Weighted clusters for the spin-1/2 XXZ model on the doubly decorated simple cubic lattice, J = (1, 1), Δ = 3

Spins 1/2 sit on the infinite simple cubic lattice with two extra sites in a row on every bond. Its 3D cell has seven sites (A, B1 to B6), and B2(−1,0,0) is B2 shifted by (−1,0,0) cells. Each cell's nine bonds form two symmetry classes:
class 1, J₁ = 1: A–B1, A–B2, A–B3, A–B4, A–B5, A–B6 (making six-arm stars)
class 2, J₂ = 1: B1–B2(−1,0,0), B3–B5(0,0,1), B4–B6(0,−1,0) (making dimers)
H = Σ J (SˣᵢSˣⱼ + SʸᵢSʸⱼ + Δ SᶻᵢSᶻⱼ) counts each bond once, with Δ = 3 and ħ = 1. Bound the ground-state energy per site, e.

Bounds are rounded outwards (lower ones down, upper ones up). Gaps and percentages come from the printed numbers.

Let t₁, t₂ be the means of ⟨SˣSˣ + SʸSʸ⟩ over each class and z₁, z₂ those of ⟨SᶻSᶻ⟩ over each class. Then e = (6/7)t₁ + (3/7)t₂ + (18/7)z₁ + (9/7)z₂. One bond splits by its total Sᶻ, with levels −1.25, −0.25, 0.75. Term by term, e ≥ −(9/7) × 1.25 > −1.6072.

Any state bounds e from above. These repeat a unit along the given cell vectors, perhaps with commuting or disjoint gates on top, so that interval arithmetic can evaluate them on the infinite lattice.
optimized unit | repeated by | e ≤
14 unentangled spins | (1,1,0) (1,0,1) (0,1,1) | −0.9642
14 spins with 18 commuting gates exp(−iθSᶻSᶻ), one a bond, in local axes | (1,1,0) (1,0,1) (0,1,1) | −1.0217
one 14-site cluster | (1,1,0) (1,0,1) (0,1,1) | −1.0092
one 16-site and one 12-site cluster joined by four 4-site and two 2-site gates | (1,0,1) (1,0,−1) (0,2,0) | −1.0228

For Anderson's cluster bound, spread one cell's total couplings, 6 for t₁, 3 for t₂, 18 for z₁ and 9 for z₂, over the matching terms in a cluster, to make an operator W. Averaged over its symmetry copies, ⟨W⟩ = 7e in the ground state, so e ≥ λ/7 for its lowest eigenvalue λ. The weights can be tuned, and other terms added with weights that cancel over equivalent places, since neither changes that average. These are six of 33 clusters tried with tuned weights, each the best trade-off of bound and simplicity in its size range, except V, picked as a weaker contrast:
I, B1 with its two neighbours and two further sites: B1, A, B2(−1,0,0), B2, A(−1,0,0)
II, A with five of its six neighbours and one further site: A, B1, B2(−1,0,0), B3, B4, B5, B6
III, A with its six neighbours and two further sites: A, B1, B2, B1(1,0,0), B2(−1,0,0), B3, B4, B5, B6
IV, A with its six neighbours and five further sites: A, B1, B2, B1(1,0,0), B3, B4, B5, B6, B3(0,0,−1), B4(0,1,0), B5(0,0,1), B6(0,−1,0)
V, a class-2 bond with its two neighbours and eight further sites: B1, B2(−1,0,0), A, A(−1,0,0), B3, B4, B5, B6, B3(−1,0,0), B4(−1,0,0), B5(−1,0,0), B6(−1,0,0)
VI, A with its six neighbours and six further sites: A, B1, B2, B3, B4, B5, B6, B1(1,0,0), B2(−1,0,0), B3(0,0,−1), B4(0,1,0), B5(0,0,1), B6(0,−1,0)

The table has certified lower bounds on e, with the number of free weights in brackets. The gap is from a row's best bound to the best trial state's energy, relative to that energy's magnitude, 1.0228.
cluster | sites | bonds by class | equal weights | tuned weights | added pair terms | added four-site terms | gap | seconds
I | 5 | 3+1 | −1.1115 | −1.0919 (4) | −1.0919 (6) | −1.0919 (8) | 6.8% | <0.1
II | 7 | 5+1 | −1.1216 | −1.0524 (2) | −1.0386 (4) | −1.0376 (15) | 1.4% | 0.3
III | 9 | 6+2 | −1.0816 | −1.0334 (2) | −1.0269 (6) | −1.0262 (36) | 0.33% | 0.9
IV | 12 | 6+5 | −1.0329 | −1.0261 (6) | −1.0259 (24) | not run | 0.30% | 0.9
V | 12 | 10+1 | −1.1203 | −1.0351 (2) | −1.0307 (4) | −1.0303 (15) | 0.73% | 3
VI | 13 | 6+6 | −1.0256 | none free | none free | not run | 0.27% | 0.3
The 9 sites of III beat the 12 of V by 0.0041.

Number the sites of IV from 1 to 12. Each row's terms share its weight evenly.
for | terms | equal weight | mean in a ground state of that W | tuned weight
t₁ | 1–2 | 1 | −0.076 | 1.05
t₁ | 1–3 | 1 | −0.059 | 0.99
t₁ | 1–5, 1–6, 1–7, 1–8 | 4 | −0.059 | 3.96
t₂ | 3–4 | 0.6 | −0.197 | 0.6
t₂ | 5–11, 6–12, 7–9, 8–10 | 2.4 | −0.197 | 2.4
z₁ | 1–2 | 3 | −0.240 | −0.07
z₁ | 1–3 | 3 | −0.221 | 3.62
z₁ | 1–5, 1–6, 1–7, 1–8 | 12 | −0.221 | 14.45
z₂ | 3–4 | 1.8 | −0.248 | 1.84
z₂ | 5–11, 6–12, 7–9, 8–10 | 7.2 | −0.248 | 7.16
Equal weights let z₁ be −0.240 on 1–2 but −0.221 on the equivalent 1–5. Tuning gives these two terms the weights −0.070 and 3.6, and both means become −0.227 in a mixture of the tuned W's lowest states. For total Sᶻ = 0, 1, 2, 3, 4, W's lowest levels are −7.1822, −7.1836, −5.3231, −4.3810, −3.4336, and no other sector goes below the least of them. With these rounded weights, interval Cholesky factorization proves W ≥ −7.1836, so e ≥ −1.0263. The table's −1.0261 comes from a separate certificate, with the weights tuned to seven decimals.

The best lower bound is the table's entry for VI with equal weights, whose certificate isn't printed. So −1.0256 ≤ e ≤ −1.0228, which is 0.0586 to 0.0614 below the unentangled state's −0.9642. Quantum Monte Carlo on 1512 sites at temperature 1/40 gives an uncertified −1.0230 ± 0.0001.
uncertified mean | optimum of cluster VI | best trial state | difference × coefficient in e
t₁ | −0.0606 | −0.0544 | 0.0053
t₂ | −0.1631 | −0.1596 | 0.0015
z₁ | −0.2275 | −0.2296 | −0.0054
z₂ | −0.2480 | −0.2469 | 0.0014
The last column adds up to 0.0028, which is cluster VI's gap.

Retuning cluster IV, without added terms, at other values of Δ gives these bounds, beside its uncertified means:
Δ | e ≥ | t₁ | t₂ | z₁ | z₂
0 | −0.3827 | −0.26 | −0.38 | −0.04 | −0.14
1 | −0.5132 | −0.19 | −0.41 | −0.10 | −0.21
2 | −0.7372 | −0.10 | −0.26 | −0.19 | −0.24
4 | −1.3320 | −0.05 | −0.12 | −0.24 | −0.25
5 | −1.6442 | −0.04 | −0.10 | −0.24 | −0.25
7 | −2.2765 | −0.03 | −0.07 | −0.25 | −0.25
Used as a trial state at another Δ, the original ground state has energy e + ((6/7)z₁ + (3/7)z₂)(Δ − 3), which can't be below that row's bound. Since e ≤ −1.0228, Δ = 4 gives (6/7)z₁ + (3/7)z₂ ≥ (−1.3320 + 1.0228)/1 ≥ −0.310 and Δ = 2 gives (6/7)z₁ + (3/7)z₂ ≤ (−0.7372 + 1.0228)/(−1) ≤ −0.285.